Ising octahedron of six spins with a mode that stretches one bond and shortens another

With Pauli matrices X, Y, Z, and no cut-off on the quanta, whose energy is the unit,
H = h + a†a + gV(a + a†), g = 0.8,
h = X₁ + X₂ + X₃ + X₄ + X₅ + X₆ + Z₁Z₂ + Z₁Z₃ + Z₁Z₄ + Z₁Z₅ + Z₂Z₃ + Z₂Z₄ + Z₂Z₆ + Z₃Z₅ + Z₃Z₆ + Z₄Z₅ + Z₄Z₆ + Z₅Z₆,
V = −Z₁Z₄ + Z₃Z₆.
Enclose the lowest energy E.

Bounds are rounded outwards (lower ones down, upper ones up). Gaps come from the printed numbers.

h has the lowest level −7.868. With |A|² = A†A, dropping |a + gV|² leaves h − 0.64V² ≥ −9.287, where
V² = 2 − 2Z₁Z₃Z₄Z₆.
The bound ignores the commutators
C = [h, V] = 2i(Y₁Z₄ + Z₁Y₄ − Y₃Z₆ − Z₃Y₆),
D = [V, C] = −4(X₁ + X₃ + X₄ + X₆),
C†C = 16 + 8(X₁X₄ + X₃X₆) − 8(Y₁Y₃Z₄Z₆ + Y₁Z₃Z₄Y₆ + Z₁Y₃Y₄Z₆ + Z₁Z₃Y₄Y₆).

Eigenstates have ⟨[H, Va]⟩ = ⟨(C − V)a − gV²⟩ = 0. Adding cg times this and its adjoint turns the square into |a + g(1 − c)V − gcC|², and leaves h − g²[(1 + c²)V² − c(1 − c)D + c²C†C]. Its lowest level, a lower bound on E for any c, is at least −8.942 at c = 0.05, −8.714 at 0.1, −8.599 at 0.15, −8.602 at 0.2 and −9.144 at 0.25 (near the best of eleven values tried, 20 ms in all). For c = 0.15 the operator is
h − 0.6544V² + 0.0816D − 0.0144C†C = −1.5392 + 0.6736(X₁ + X₃ + X₄ + X₆) + X₂ + X₅ + Z₁Z₂ + Z₁Z₃ + Z₁Z₄ + Z₁Z₅ + Z₂Z₃ + Z₂Z₄ + Z₂Z₆ + Z₃Z₅ + Z₃Z₆ + Z₄Z₅ + Z₄Z₆ + Z₅Z₆ − 0.1152(X₁X₄ + X₃X₆) + 0.1152(Y₁Y₃Z₄Z₆ + Y₁Z₃Z₄Y₆ + Z₁Y₃Y₄Z₆ + Z₁Z₃Y₄Y₆) + 1.3088Z₁Z₃Z₄Z₆.

The adiabatic bound works with the coordinate q = (a + a†)/2 instead. The zero-point energy of an oscillator of frequency κ gives a†a ≥ (1 − κ²)q² − (1 − κ)/2, and what is left can be minimized at each q. The lowest level of h + 1.6qV is concave in q, so it lies above its chords, and its slope is at most 3.2 in size. At q = 0, ±0.25, …, ±2 it is at least −7.868, −7.952, −8.198, −8.589, −9.094, −9.68, −10.32, −10.997, −11.7. With κ = 0.15 the worst piece is −6.48 − 2.56q + 0.9775q² − 0.425, at q ≈ 1.309, so E ≥ −8.582. A finer and wider grid gives −8.578 at κ = 0.15, and a coherent state at q = 1.1875 gives E ≤ −8.116.

Ritz gives −8.124 with 1 quantum, −8.225 with 2, −8.316 with 4 and −8.34182 with 8. From below, E ≥ x if every 64×64 pivot Fₙ = h + n − x − (n + 1)g²VFₙ₊₁⁻¹V is positive, where a completed square shows Fₙ ≥ n/2 for large n. With that and Ritz at 24 quanta, E is in [−8.3420870, −8.3420869] (90 ms). Relative to the shift from h's level (≈ 0.474) the gaps are 199% (square), 54% (commutator) and 50% (adiabatic).

uncertified means | h | V² | D | C†C
lowest level at c = 0 | −7.59 | 2.65 | 12.70 | 20.08
at c = 0.15 | −7.53 | 2.71 | 12.01 | 19.32
Ritz state, with ⟨a†a⟩ ≈ 0.75 | −7.12 | 2.65 | 10.47 | 26.95

As g varies, with the lower bounds on the left:
g | square | commutator (c) | adiabatic (κ) | E | coherent state
0.2 | −7.939 | −7.900 (0.15) | −7.893 (0.95) | [−7.885, −7.884] | −7.867
0.4 | −8.166 | −8.002 (0.15) | −7.962 (0.82) | [−7.939, −7.938] | −7.867
0.6 | −8.594 | −8.208 (0.15) | −8.118 (0.55) | [−8.054, −8.053] | −7.867
0.8 | −9.287 | −8.599 (0.15) | −8.578 (0.15) | [−8.343, −8.342] | −8.116
1.2 | −11.710 | −10.983 (0.1) | −11.225 (0.05) | [−10.758, −10.757] | −10.736
1.6 | −15.672 | −15.055 (0.05) | −15.506 (0.05) | [−15.013, −15.012] | −15.004